Raising a lower bound a few operators at a time: one F–F σ bond and two lone pairs of F₂ at 1.40 Å

F₂, with its nuclei 1.40 Å apart along z. We keep 6 electrons in 4 localized RHF/cc-pVTZ orbitals, and freeze the other 12. Filled in the mean field: 1 = py(F1), 2 = px(F2), 3 = σ(F1–F2). Empty: 4 = σ*(F1–F2).

Let a_p and b_p remove an up and a down electron from orbital p, and E_pq = a_p†a_q + b_p†b_q. Then H = Σ h_pq E_pq + ½ Σ (pq|rs) (E_pq E_rs − δ_qr E_ps) is defined by these rounded integrals, with h_pq = h_qp and (pq|rs) = (qp|rs) = (rs|pq). Any others are set to zero. That can drop small repulsion integrals. With that and the rounding, this H is only a model of the active space. Energies are in millihartree.
h11 = −3596, h22 = −3596, h33 = −4231, h44 = −3579
(11|11) = 931, (11|22) = 349, (11|33) = 630, (11|44) = 638, (22|22) = 931, (22|33) = 630, (22|44) = 638, (33|33) = 788, (33|44) = 742, (44|44) = 750
(13|13) = 29, (14|14) = 29, (23|23) = 29, (24|24) = 29, (34|34) = 266
(11|34) = 229, (22|34) = −229
(13|14) = 28, (23|24) = −28

E₀ is the lowest energy of this finite-basis H for 6 electrons with total spin 0. ⟨H⟩ is linear in the moments γ_pq = ⟨E_pq⟩ and Γ(pq|rs) = ⟨E_pq E_rs⟩ − δ_qr γ_ps, the spin-free one- and two-electron reduced density matrices (RDMs). As H is real, we can take the state to be real, with γ_pq = γ_qp and Γ(pq|rs) = Γ(rs|pq) = Γ(qp|sr). Minimizing ⟨H⟩ over all values of the moments that meet a chosen set of necessary conditions is a semidefinite program, and gives a lower bound (the variational 2-RDM method, or bootstrap).

Our operators are the excitations E_pq, the triplet excitations M_pq = √6 b_p†a_q, the singlet pairs S_pq = b_q a_p + b_p a_q, the triplet pairs T_pq = √6 a_q a_p, the hole pairs S† and T†, and c_p = √2 a_p and c†. The square roots only clear fractions. Averaging a state over all directions of its spin leaves γ and Γ unchanged, so we always do so, for trial states too. Then γ and Γ determine the averages of our operators' products. Normal ordering gives
⟨E_pq†E_rs⟩ = δ_pr γ_qs + Γ(qp|rs)
⟨M_pq†M_rs⟩ = 3δ_pr γ_qs − Γ(qp|rs) − 2Γ(qs|rp)
⟨S_pq†S_rs⟩ = Γ(pr|qs) + Γ(ps|qr)
⟨T_pq†T_rs⟩ = Γ(pr|qs) − Γ(ps|qr)
For holes, add 2δ_pq w_rs + 2δ_rs w_pq − δ_ps w_rq − δ_rq w_ps to each Γ(pq|rs), where w = δ − γ.

The N-representability conditions that we impose are:
- Sum rules, two for the number of electrons and one for the total spin: R = Σ γ_pp − 6, R_pq = Σ_r Γ(pq|rr) − 5γ_pq and V_pq = Σ_r Γ(pr|rq) + γ_pq are zero.
- Box bounds: 0 ≤ γ_pp ≤ 2, 0 ≤ Γ(pp|qq) ≤ 4, and any other γ is within ±1 and Γ within ±2.
- ⟨A†A⟩ ≥ 0 for each single operator A above.
- The square O†O has ⟨O†O⟩ ≥ 0 for every real combination O of the operators in a chosen basis, so that their moment matrix ⟨A†B⟩ is positive semidefinite. It has a block for each type of operator, and the constant 1 counts as type E. Complete blocks give the P (S, T), Q (S†, T†) and G (E, M) conditions. With only two holes, Q alone would already be exact.

This H is small enough to diagonalize, so we do that first. To make a trial state, we take the main kets of the exact lowest state, and optimize and round their amplitudes. This trial state, which we don't normalize, gives an upper bound. In its kets, pq creates the singlet pair a_p†b_q† + a_q†b_p†, and pp creates a_p†b_p†.
ψ = 100|11 22 33⟩ − 19|11 22 44⟩ − 2|11 33 44⟩ − 2|22 33 44⟩
Its energy is U ≈ −13928.277, and its correlation energy, counted from its first ket, is 52. The orbitals hold 2.00, 2.00, 1.93 and 0.07 electrons. By the gap we mean U minus the lower bound, and by a gain or loss a rise or fall of the lower bound. We also solve with complete blocks beforehand, and use that bound and E₀ to judge our progress and decide when to stop.

We start with an empty basis. The bound is then −16920.

At each step we look for single operators or small groups that would rule out the current minimizer, and shortlist them, mainly by cheap estimates that use ψ. We try each candidate by solving again, and keep the one that raises the bound most per operator. Those that we show or work through are picked afterwards: the winner, and a sample that favours large gains and violations. Choices are made before rounding, and ties or very near ties are broken arbitrarily. Gains, losses and computed bounds follow from the rounded gaps, so a very small gain or loss shows as zero. Moments, matrix entries, weights and other diagnostics are each rounded from unrounded values, so they can disagree in the last digits, or show as zero when small. Numbers are computed in floating point unless they are called proved. Proved bounds are rounded outwards, and the windows between them come from the printed numbers, as do percentages. By the minimizer we mean the optimal moments, taken near their analytic centre if they aren't unique.

The dual solution is a certificate: it writes ⟨H⟩ as the bound plus nonnegative terms, such as weighted squares. A term's slack is its value in ψ, so the slacks add up to the gap and show where the bound, or ψ, falls short. In a tight certificate, an operator's square can therefore have a large weight only if the operator nearly annihilates ψ. A certificate's split into squares isn't unique, so squares that we quote in different places can come from different splits. In tables, O combines the new operators, and perhaps some already in the basis, so that its square has a negative average at the minimizer.

Step 1. The gap is 2992. We try 22 candidates, and show 8.
Terms with most slack, taking at most one from each block: 458(2 + Γ(11|34)) has 916; 458(2 − Γ(22|34)) has 916.
The off-diagonal moments that lower the minimizer's energy most, relative to ψ, are Γ(11|34) = −2 (0.00 in ψ; coefficient 458 in ⟨H⟩, counting every term with this moment), Γ(22|34) = 2 (0.00 in ψ; coefficient −458 in ⟨H⟩) and Γ(34|34) = −2 (−0.37 in ψ; coefficient 266 in ⟨H⟩).
add | O | ⟨O†O⟩ | in ψ | gain
E11, E34 | E34 + 0.4 E11 | −1.0 | 0.71 | 452
M11, M22, M43 | M11 − M22 − M43 | −18 | 5.8 | 299
M13, M14 | M13 − M14 | −12 | <0.1 | 224
M14, M31 | M14 − M31 | −12 | 0.2 | 112
M22, M43 | M22 + 0.6 M43 | −5.0 | 2.1 | 156
M24, M32 | M24 + M32 | −12 | 0.2 | 112
M32, M42 | M32 + 0.6 M42 | −5.0 | 2.3 | 394
M34, M43 | M34 − 0.6 M43 | −5.0 | 1.0 | 481
We keep M34 and M43. To see why M34 and M43 go together, note that M34|11 22 44⟩ = −M43|11 22 33⟩. These kets have amplitudes −19 and 100 in ψ, so they cancel in M34 − 0.19 M43. Its square averages to 0 in ψ, against 0.21 for M34 alone. The new certificate has M43 in the square of M34 − 0.19 M43, with weight 230, and its cross terms with M43 supply all of the coefficient 266 of Γ(34|34) in ⟨H⟩.

Step 2. The gap is 2511. We try 22 candidates, and show 13.
(a) The minimizer has Γ(13|41) = −2 (0.00 in ψ; coefficient 56 in ⟨H⟩), Γ(11|34) = −2 (0.00 in ψ; coefficient 458 in ⟨H⟩), γ11 = 2, γ44 = 0.07, Γ(11|11) = 2, Γ(33|44) = 0 and Γ(34|43) = 0. For O = M11 − M34,
⟨O†O⟩ = [3γ11 − 3Γ(11|11)] + [3γ44 − 2Γ(33|44) − Γ(34|43)] + 2[Γ(11|34) + 2Γ(13|41)] = 0.00 + 0.21 − 12.00 = −11.79, against 0.2 in ψ.
Adding M11 would constrain Γ(11|34) and Γ(13|41), whose box-bound terms have slack 916 + 112 = 1028. It gains 168.
(b) For O = E34 + 0.4 E11,
⟨O†O⟩ = [γ44 + Γ(34|43)] + 0.16[γ11 + Γ(11|11)] + 0.8Γ(11|34) = 0.07 + 0.64 − 1.60 = −0.89, against 0.71 in ψ.
Adding E11 and E34 would constrain Γ(11|34), whose box-bound term has slack 916. They gain 409.
(c) The minimizer has Γ(11|33) = 3.86, Γ(11|44) = 0.14, Γ(13|31) = −1.93 and Γ(14|41) = −0.07. For O = S14 + 0.8 S13,
⟨O†O⟩ = [Γ(11|44) + Γ(14|41)] + 0.64[Γ(11|33) + Γ(13|31)] + 1.6[Γ(11|34) + Γ(13|41)] = 0.07 + 1.24 − 6.40 = −5.09, against 1.3 in ψ.
Adding S13 and S14 would constrain Γ(11|34) and Γ(13|41), whose box-bound terms have slack 916 + 112 = 1028. They gain 201.
Gains from other candidates: E13 and E14 → 134; E13, E14 and E41 → 290; E13 and E41 → 102; E22 and E34 → 409; M22 → 168; S11† and S33† → 58; S11†, S33† and S34† → 170; S11† and S34† → 112; S13† and S14† → 192; S22† and S33† → 58.
We keep E11 and E34. The new certificate has E11 in the square of E34 + 0.43 E11, with weight 535, and its cross terms with E11 supply all of the coefficient 458 of Γ(11|34) in ⟨H⟩.

Step 3. The gap is 2102. We try 22 candidates, and show 9.
Slack in each block or other part of the certificate, leaving out any that rounds to zero: box bounds 1594, single operators 1, E 429, M 78.
Terms with most slack: 458(2 − Γ(22|34)) has 916; the square of E34 + 0.43 E11 with weight 535 has 429.
Off the diagonal, the energy is lowered most by Γ(22|34) = 2 (0.00 in ψ; coefficient −458 in ⟨H⟩), Γ(11|34) = −1.71 (0.00 in ψ; coefficient 458 in ⟨H⟩) and Γ(34|34) = −0.79 (−0.37 in ψ; coefficient 266 in ⟨H⟩).
The minimizer has Γ(13|41) = −2 (0.00 in ψ; coefficient 56 in ⟨H⟩) and Γ(11|34) = −1.71 (0.00 in ψ; coefficient 458 in ⟨H⟩). For A = S13† and B = S14†,
⟨A†A⟩ = 2 − γ11 − γ33 + Γ(11|33) + Γ(13|31) = 0
⟨A†B⟩ = −γ34 + Γ(11|34) + Γ(13|41) = −3.76, ⟨B†B⟩ = 2 − γ11 − γ44 + Γ(11|44) + Γ(14|41) = 0
So O = A + B has ⟨O†O⟩ = −7.5, against 0 in ψ.
Adding S13† and S14† would constrain Γ(13|41), whose box-bound term has slack 112. They gain 178.
Other candidates:
add | O | ⟨O†O⟩ | in ψ | gain
E13, E14, E41 | E13 + E14 + 0.8 E41 | −9.4 | 1.2 | 295
E22 | E34 + 0.8 E11 − 0.8 E22 | −5.2 | 0.07 | 1402
E23, E24, E42 | E23 − E24 − 0.8 E42 | −10 | 1.2 | 298
E33 | E34 + 0.8 E11 − 0.7 E33 | −1.3 | 0.20 | 0
M11 | M11 − 0.9 M34 | −9.1 | 0.17 | 159
M22 | M22 + 0.9 M34 | −10 | 0.2 | 168
S23, S24 | S24 − 0.9 S23 | −5.5 | 1.6 | 172
S23†, S24† | S23† − S24† | −7.9 | 0 | 190
We keep E22, which counts the electrons in px(F2). Note that E22|11 22 33⟩ = E11|11 22 33⟩. So this ket of ψ is annihilated by E22 − E11. Its square averages to 0.003 in ψ, against 4.0 for E22 alone. The new certificate has E22 in the square of E11 − E22 + 0.92 E34, with weight 249, and its cross terms with E22 supply all of the coefficient −458 of Γ(22|34) in ⟨H⟩.

Step 4. The gap is 700. We try 22 candidates, and show 9.
Slack by part: box bounds 678, E 16, M 6.
Off the diagonal, the energy is lowered most by Γ(13|14) = −2 (0.00 in ψ; coefficient 56 in ⟨H⟩), Γ(13|41) = −2 (0.00 in ψ; coefficient 56 in ⟨H⟩), Γ(23|24) = 2 (0.00 in ψ; coefficient −56 in ⟨H⟩) and Γ(23|42) = 2 (0.00 in ψ; coefficient −56 in ⟨H⟩).
The minimizer has Γ(13|13) = −2 (0.01 in ψ; coefficient 29 in ⟨H⟩) and Γ(13|14) = −2 (0.00 in ψ; coefficient 56 in ⟨H⟩). For A = M31, B = M13 and C = M14,
⟨A†A⟩ = 3γ11 − 2Γ(11|33) − Γ(13|31) = 0.40
⟨A†B⟩ = −3Γ(13|13) = 6, ⟨B†B⟩ = 3γ33 − 2Γ(11|33) − Γ(13|31) = 0.08
⟨A†C⟩ = −3Γ(13|14) = 6, ⟨B†C⟩ = 3γ34 − 2Γ(11|34) − Γ(13|41) = 2.12, ⟨C†C⟩ = 3γ44 − 2Γ(11|44) − Γ(14|41) = 0.08
So O = A − 0.6B − 0.6C has ⟨O†O⟩ = −12, against 0.2 in ψ.
Adding M13, M14 and M31 would constrain Γ(13|14), Γ(13|41) and Γ(13|13), whose box-bound terms have slack 112 + 112 + 58 = 282. They gain 223, though none of them helps alone.
Other candidates:
add | O | ⟨O†O⟩ | in ψ | gain
E23, E24, E32 | E23 − E24 + E32 | −12 | 0.1 | 284
E23, E24, E42 | E23 − E24 − 0.8 E42 | −9.2 | 1.2 | 263
M11 | M11 − M34 | −7.7 | 0.21 | 109
M22 | M22 + M34 | −7.7 | 0.21 | 109
S22†, S34† | S22† − S34† | −7.9 | <0.01 | 112
S23†, S24† | S23† − S24† | −4.1 | 0 | 90
T13†, T14† | T13† − T14† | −3.9 | 0 | 216
T23†, T24† | T23† + T24† | −3.9 | 0 | 216
We keep M11, which flips the spin in py(F1). The new certificate has M11 in the square of M34 − 0.27 M43 − 0.17 M11, with weight 112, and its cross terms with M11 supply all of the coefficient 56 of Γ(13|41) in ⟨H⟩.

Step 5. The gap is 591. We try 22 candidates, and show 8.
The minimizer has Γ(23|23) = −2 (0.01 in ψ; coefficient 29 in ⟨H⟩), Γ(23|24) = 2 (0.00 in ψ; coefficient −56 in ⟨H⟩), Γ(23|42) = 2 (0.00 in ψ; coefficient −56 in ⟨H⟩), γ22 = 2, γ33 = 1.87, γ34 = −0.21, γ44 = 0.18, Γ(23|32) = −1.87 and Γ(24|42) = −0.18. For O = E23 − E24 + E32,
⟨O†O⟩ = [γ33 + Γ(23|32)] + [γ44 + Γ(24|42)] + [γ22 + Γ(23|32)] − 2[γ34 + Γ(23|42)] + 2Γ(23|23) − 2Γ(23|24) = 0.00 + 0.00 + 0.13 − 3.58 − 4.00 − 4.00 = −11.45, against 0.1 in ψ.
Adding E23, E24 and E32 would constrain Γ(23|24), Γ(23|42) and Γ(23|23), whose box-bound terms have slack 112 + 112 + 58 = 282. They gain 275, though none of them helps alone.
Other candidates:
add | O | ⟨O†O⟩ | in ψ | gain
1 | E34 − 0.6 E22 + 1 | −0.68 | 0.11 | 107
E24, E32, E42 | E24 − E32 + 0.7 E42 | −8.6 | 1.0 | 251
E44 | E34 + 0.9 E44 | −1.1 | 0.18 | 0
M13, M14, M31 | M31 − 0.8 M13 − 0.8 M14 | −20 | 0.2 | 196
M22 | M22 + M34 | −8.3 | 0.21 | 118
S23†, S24† | S23† − S24† | −5.1 | 0 | 120
T23†, T24† | T23† + T24† | −2.0 | 0 | 107
We keep M22, which flips the spin in px(F2). The new certificate has M22 in the square of M34 + 0.29 M22 − 0.26 M43 − 0.11 M11, with weight 66, and its cross terms with M22 supply all of the coefficient −56 of Γ(23|42) in ⟨H⟩.

Step 6. The gap is 473. We try 22 candidates, and show 9.
Off the diagonal, the energy is lowered most by Γ(13|14) = −2 (0.00 in ψ; coefficient 56 in ⟨H⟩), Γ(23|24) = 2 (0.00 in ψ; coefficient −56 in ⟨H⟩), Γ(13|13) = −2 (0.01 in ψ; coefficient 29 in ⟨H⟩) and Γ(23|23) = −2 (0.01 in ψ; coefficient 29 in ⟨H⟩).
The minimizer has Γ(23|24) = 2 (0.00 in ψ; coefficient −56 in ⟨H⟩), Γ(24|24) = −2 (−0.04 in ψ; coefficient 29 in ⟨H⟩), γ22 = 1.98, γ44 = 0.17, Γ(23|32) = −1.85, Γ(23|42) = −0.03 and Γ(24|42) = −0.15. For O = E24 − 0.8 E32 + 0.5 E42,
⟨O†O⟩ = [γ44 + Γ(24|42)] + 0.64[γ22 + Γ(23|32)] + 0.25[γ22 + Γ(24|42)] − 1.6Γ(23|24) + Γ(24|24) − 0.8Γ(23|42) = 0.02 + 0.08 + 0.46 − 3.20 − 2.00 + 0.02 = −4.62, against 0.49 in ψ.
Adding E24, E32 and E42 would constrain Γ(23|24) and Γ(24|24), whose box-bound terms have slack 112 + 57 = 169. They gain 158, though none of them helps alone.
Other candidates:
add | O | ⟨O†O⟩ | in ψ | gain
E13, E31 | E13 + E31 | −3.9 | 0.09 | 56
E24, E32 | E24 − E32 | −3.9 | 0.07 | 108
M14, M31 | M14 − M31 | −12 | 0.2 | 108
M23, M32 | M23 − M32 | −12 | 0.3 | 56
M24, M32 | M24 + M32 | −12 | 0.2 | 108
S22, S34 | S34 − 0.6 S22 | −3.3 | 1.4 | 98
S11†, S34† | S11† + S34† | −8.0 | <0.01 | 112
S22†, S34† | S22† − S34† | −8.0 | <0.01 | 112
We keep S11† and S34†. Since S11† puts an electron into the nearly full py(F1), it nearly annihilates ψ, and its square averages to only 0.0015 there. The new certificate has S11† in the square of S34† + 0.05 S11†, with weight 300, and its cross terms with S11† supply all of the coefficient 56 of Γ(13|14) in ⟨H⟩.

Step 7. The gap is 361. We try 22 candidates, and show 9.
Slack by part: box bounds 342, E 14, M 5.
Terms with most slack: 56(2 − Γ(23|24)) has 112; 29(2 + Γ(13|13)) has 58; 29(2 + Γ(23|23)) has 58.
(a) The minimizer has Γ(23|23) = −2 (0.01 in ψ; coefficient 29 in ⟨H⟩), γ22 = 2, γ33 = 1.88, Γ(22|22) = 2 and Γ(33|33) = 1.88. For O = S22† + S33†,
⟨O†O⟩ = [4 − 4γ22 + 2Γ(22|22)] + [4 − 4γ33 + 2Γ(33|33)] + 4Γ(23|23) = 0.00 + 0.24 − 8.00 = −7.76, against 0.17 in ψ.
Adding S22† and S33† would constrain Γ(23|24), Γ(13|13) and Γ(23|23), whose box-bound terms have slack 112 + 58 + 58 = 228. They gain 225, and separately they gain 112 and 56.
(b) The minimizer has Γ(23|24) = 2 (0.00 in ψ; coefficient −56 in ⟨H⟩). For A = S22† and B = S34†,
⟨A†A⟩ = 4 − 4γ22 + 2Γ(22|22) = 0
⟨A†B⟩ = 2Γ(23|24) = 4, ⟨B†B⟩ = 2 − γ33 − γ44 + Γ(33|44) + Γ(34|43) = 0.00
So O = A − B has ⟨O†O⟩ = −8.0, against less than 0.01 in ψ.
Adding S22† would constrain Γ(23|24), whose box-bound term has slack 112. It gains 112.
(c) The minimizer has Γ(13|13) = −2 (0.01 in ψ; coefficient 29 in ⟨H⟩), γ11 = 1.95 and Γ(11|11) = 1.95. For O = S11† + S33†,
⟨O†O⟩ = [4 − 4γ11 + 2Γ(11|11)] + [4 − 4γ33 + 2Γ(33|33)] + 4Γ(13|13) = 0.10 + 0.24 − 8.00 = −7.66, against 0.17 in ψ.
Adding S33† would constrain Γ(13|13), whose box-bound term has slack 58. It gains 56.
Gains from other candidates: E24 and E32 → 108; M23, M24 and M32 → 164; M23, M32 and M42 → 151; M24 and M32 → 108; S22 and S34 → 98; S44† → 49.
We keep S22† and S33†. The new certificate has S33† in the square of S11† + S22† + 0.92 S33†, with weight 7.9, and its cross terms with S33† supply all of the coefficient 29 of Γ(23|23) in ⟨H⟩.

Step 8. The gap is 135.9. We try 13 candidates, and show 9.
Slack by part: box bounds 114, E 15, M 6, S† 1.
Terms with most slack: 29(2 + Γ(14|14)) has 57; 29(2 + Γ(24|24)) has 57.
(a) The minimizer has γ44 = 0.19 (0.07 in ψ) and Γ(11|33) = 3.68 (3.86 in ψ). For A = T13† and B = T14†,
⟨A†A⟩ = 6 − 3γ11 − 3γ33 + Γ(11|33) − Γ(13|31) = 0
⟨A†B⟩ = −3γ34 + Γ(11|34) − Γ(13|41) = −0.09, ⟨B†B⟩ = 6 − 3γ11 − 3γ44 + Γ(11|44) − Γ(14|41) = 0
So O = A + B has ⟨O†O⟩ = −0.18, against 0 in ψ.
Adding T13† and T14† gains 19.7.
(b) The minimizer has Γ(14|14) = −2 (−0.04 in ψ; coefficient 29 in ⟨H⟩), Γ(24|24) = −2 (−0.04 in ψ; coefficient 29 in ⟨H⟩), Γ(11|11) = 1.97, Γ(12|12) = 0.03, Γ(22|22) = 1.97 and Γ(44|44) = 0.19. For O = S44 + 0.5 S11 + 0.5 S22,
⟨O†O⟩ = 2Γ(44|44) + 0.5Γ(11|11) + 0.5Γ(22|22) + 2Γ(14|14) + 2Γ(24|24) + Γ(12|12) = 0.38 + 0.99 + 0.99 − 4.00 − 4.00 + 0.03 = −5.61, against 2.0 in ψ.
Adding S11, S22 and S44 would constrain Γ(14|14) and Γ(24|24), whose box-bound terms have slack 57 + 57 = 114. They gain 88.3.
(c) The minimizer has γ11 = 1.97 and γ44 = 0.19. For O = S11† + 0.6 S44†,
⟨O†O⟩ = [4 − 4γ11 + 2Γ(11|11)] + 0.36[4 − 4γ44 + 2Γ(44|44)] + 2.4Γ(14|14) = 0.06 + 1.30 − 4.80 = −3.44, against 1.3 in ψ.
Adding S44† would constrain Γ(14|14) and Γ(24|24), whose box-bound terms have slack 57 + 57 = 114. It gains 109.6.
Gains from other candidates: E14 and E41 → 48.2; E24 and E42 → 48.2; M14 and M41 → 48.7; M24 and M42 → 48.7; S22 and S44 → 39.1; T23† and T24† → 19.7.
We keep S44†, which puts a singlet pair into σ*(F1–F2). Note that S33†|11 22 44⟩ = S44†|11 22 33⟩. These kets have amplitudes −19 and 100 in ψ, so they cancel in S33† + 0.19 S44†. Its square averages to 0 in ψ, against 0.14 for S33† alone. The new certificate has S44† in the square of S33† + 0.31 S44† + 0.16 S11† + 0.16 S22†, with weight 142, and its cross terms with S44† supply all of the coefficient 29 of Γ(24|24) in ⟨H⟩.

If a square averages to −v at the minimizer, forcing it up to zero should raise the bound by about kv²/2, where k is its stiffness. A new operator often gains more than that, since it allows other squares too. One extra solve gives the stiffness of every square: 1/k = gᵀ(∇²Φ)⁻¹g, where g is the gradient of that average with respect to the independent moments, and Φ = −μ Σ log det is the interior-point solver's barrier, summed over the blocks and scalar inequalities, at the central path's point with μ = gap/200. These estimates can be a poor guide, so we leave them out at steps where box bounds account for much of the gap, and out of a step's table, or its set of worked examples, if that has an estimate far above the gap.

Step 9. The gap is 26.25. We try 8 candidates, and show 7.
add | lowest eigenvector of the enlarged matrix | eigenvalue −v | eigenvector's square in ψ | k | kv²/2 | gain
E43 | 0.8 E34 + 0.4 E11 − 0.4 E22 + 0.2 E43 | −0.085 | 0.012 | 4800 | 17 | 25.77
M23, M24, M32 | 0.8 M23 + 0.5 M24 + 0.4 M32 | −0.051 | 0.016 | 1500 | 2.0 | 1.76
M23, M24, M42 | 0.8 M24 + 0.5 M23 − 0.1 M42 | −0.059 | 0.054 | 1600 | 2.8 | 1.88
S13†, S14† | 0.7 S13† + 0.7 S14† | −0.032 | 0 | 9300 | 4.8 | 4.69
S23†, S24† | 0.7 S23† − 0.7 S24† | −0.032 | 0 | 9300 | 4.8 | 4.69
T13†, T14† | 0.7 T13† + 0.7 T14† | −0.10 | 0 | 3000 | 15 | 23.72
T23†, T24† | 0.7 T23† − 0.7 T24† | −0.10 | 0 | 3000 | 15 | 23.72
We keep E43, which moves an electron from σ(F1–F2) to σ*(F1–F2). Note that E34|11 22 44⟩ = E43|11 22 33⟩. These kets have amplitudes −19 and 100 in ψ, so they cancel in E34 + 0.19 E43. Its square averages to 0 in ψ, against 0.070 for E34 alone. The new certificate has E43 in the square of E34 + 0.39 E11 − 0.39 E22 + 0.19 E43, with weight 459, and its cross terms with E43 supply 176 of the coefficient 266 of Γ(34|34) in ⟨H⟩.

Step 10. The gap is 0.477. We try 10 candidates, and show 7.
Terms with most slack: the square of S11† + S22† + 0.1 S33† + 0.09 S44† with weight 87 has 0.26; the square of E34 + 0.39 E11 − 0.39 E22 + 0.19 E43 with weight 459 has 0.22.
add | eigenvector | −v | in ψ | k | kv²/2 | gain
E13, E14, E31 | 0.9 E13 − 0.3 E14 − 0.2 E31 | −0.00020 | 0.00037 | 980000 | 0.020 | 0.024
E13, E14, E41 | E14 − 0.3 E13 + 0.03 E41 | −0.00021 | 0.00040 | 810000 | 0.018 | 0.022
M23, M24, M42 | M24 + 0.3 M23 − 0.03 M42 | −0.00064 | 0.0012 | 260000 | 0.053 | 0.051
S13†, S14† | 0.7 S13† + 0.7 S14† | −0.00073 | 0 | 510000 | 0.14 | 0.110
S23†, S24† | 0.7 S23† − 0.7 S24† | −0.00073 | 0 | 510000 | 0.14 | 0.110
T13†, T14† | 0.7 T13† + 0.7 T14† | −0.0022 | 0 | 90000 | 0.22 | 0.337
T23†, T24† | 0.7 T23† − 0.7 T24† | −0.0022 | 0 | 90000 | 0.22 | 0.337
We keep T13† and T14†. Since T13† puts an electron into the nearly full py(F1), it nearly annihilates ψ, and its square averages to about 0 there. The new certificate has T13† in the square of T13† + 0.09 T14†, with weight 1860, and its cross terms with T13† supply 351 of the coefficient 458 of Γ(11|34) in ⟨H⟩.

With 15 operators added, the bound is −13928.417 and the gap is 0.140. We stop here, because little is left to gain in this way.

To judge what completing one block would gain, we can add up kv²/2 over the negative eigenvectors that it would have at the last minimizer:
block | lowest eigenvalue | Σ kv²/2 | gain
E | −0.000074 | 0 | 0.004
M | −0.00022 | <0.001 | 0.004
S | 0.0039 | 0 | 0.000
S† | −0.0014 | <0.001 | 0.107
T | 0.012 | 0 | 0.000
T† | 0 | 0 | 0.000
Completing every block, which gives all of P, Q and G, would leave a gap of 0.033. Adding the T1 and T2 conditions as well, ⟨O†O + OO†⟩ ≥ 0 for every cubic O, would leave 0.033.

To see which of the first 9 choices still matter, we take each out of the final basis in turn:
operators | gain when added | loss if removed now
M34, M43 | 481 | 0.663
E11, E34 | 409 | 91.4
E22 | 1402 | 73.3
M11 | 109 | 0.663
M22 | 118 | 0.663
S11†, S34† | 112 | 340
S22†, S33† | 225 | 285.8
S44† | 109.6 | 114.9
E43 | 25.77 | 2.391

Call an orbital full if it holds over 1.5 electrons in ψ, empty if under 0.5, and otherwise half-full. This is what the bound loses when a whole class of operators is taken out of the basis, leaving aside the constant and any linear operators:
block | takes electrons from | puts them into | operators | loss
E | full | full | 2 | 91.4
E | empty | full | 1 | 18.32
E | full | empty | 1 | 2.391
M | full | full | 2 | 0.663
M | empty | full | 1 | 0.661
M | full | empty | 1 | 0.629
S† | – | full, full | 3 | 455
S† | – | empty, full | 1 | 224.0
S† | – | empty, empty | 1 | 114.9
T† | – | full, full | 1 | 0.337
T† | – | empty, full | 1 | 0.337

For a proof in whole numbers, we take the conditions that we chose, and leave out operators or split blocks wherever that loses little. We then search for whole numbers near their sum-of-squares certificate for 20⟨H⟩, by lattice reduction and simulated annealing, having found nothing good enough for 10⟨H⟩. Each Gram matrix Z below is given by its lower triangle. It is positive semidefinite, since in Gaussian elimination no pivot is negative, and a zero pivot has only zeros beside it, and so Σ Z_AB ⟨A†B⟩ ≥ 0.

E34: 6342
E11: 1896 622
E22: −1896 −622 622
E43: 1223 367 −367 236
Pivots: 6342, 55, 0, 0.12

M34: 2301
M11: −1187 1892
M22: 1181 586 1880
M43: −437 228 −222 83
Pivots: 2301, 1280, 157, 0.0009

S11†: 4242
S22†: 0 4224
S34†: 280 −280 2987
S33†: 145 145 0 290
S44†: 145 145 0 63 20
Pivots: 4242, 4224, 2950, 280, 0.01

T13†: 64116
T14†: 2716 64116
Pivots: 64116, 64001

Single squares, with |O|² = O†O: 64793|T34†|²
Sum rules: 153473 R − 27350 R11 + 36766 R22 − 24166 R33 − 2716 R34 − 24006 R44 + 33230 V11 − 30886 V22 + 31466 V33 + 2716 V34 + 31466 V44
Subtract the averages of all these from 20⟨H⟩. For example, these coefficients of 20⟨H⟩ split as follows:
Γ(13|13): 580 = 580 (S†)
Γ(13|31): 580 = −64116 (T†) + 64696 (sum rules)
Γ(14|14): 580 = 580 (S†)
Γ(14|41): 580 = −64116 (T†) + 64696 (sum rules)
Γ(23|32): 580 = 580 (sum rules)
Γ(24|24): 580 = 580 (S†)
Γ(24|42): 580 = 580 (sum rules)
Γ(34|34): 5320 = 2446 (E) + 2622 (M) + 252 (S†)
Γ(34|43): 5320 = 6578 (E) − 2384 (M) + 2987 (S†) − 64793 (single squares) + 62932 (sum rules)
The remainder is −278390 − 7γ11 − 43γ22 − 20Γ(11|22), which by the box bounds is at least −278570.
So E₀ ≥ −278570/20. The computed bound was −13928.417, so this shorter proof gives up 0.083.

With the trial state, we have proved −13928.500 ≤ E₀ ≤ −13928.277, a window of 0.223, or 0.43% of ψ's correlation energy. Our earlier diagonalization gave E₀ ≈ −13928.311, so the lower bound is off by 0.189 and the upper by 0.034.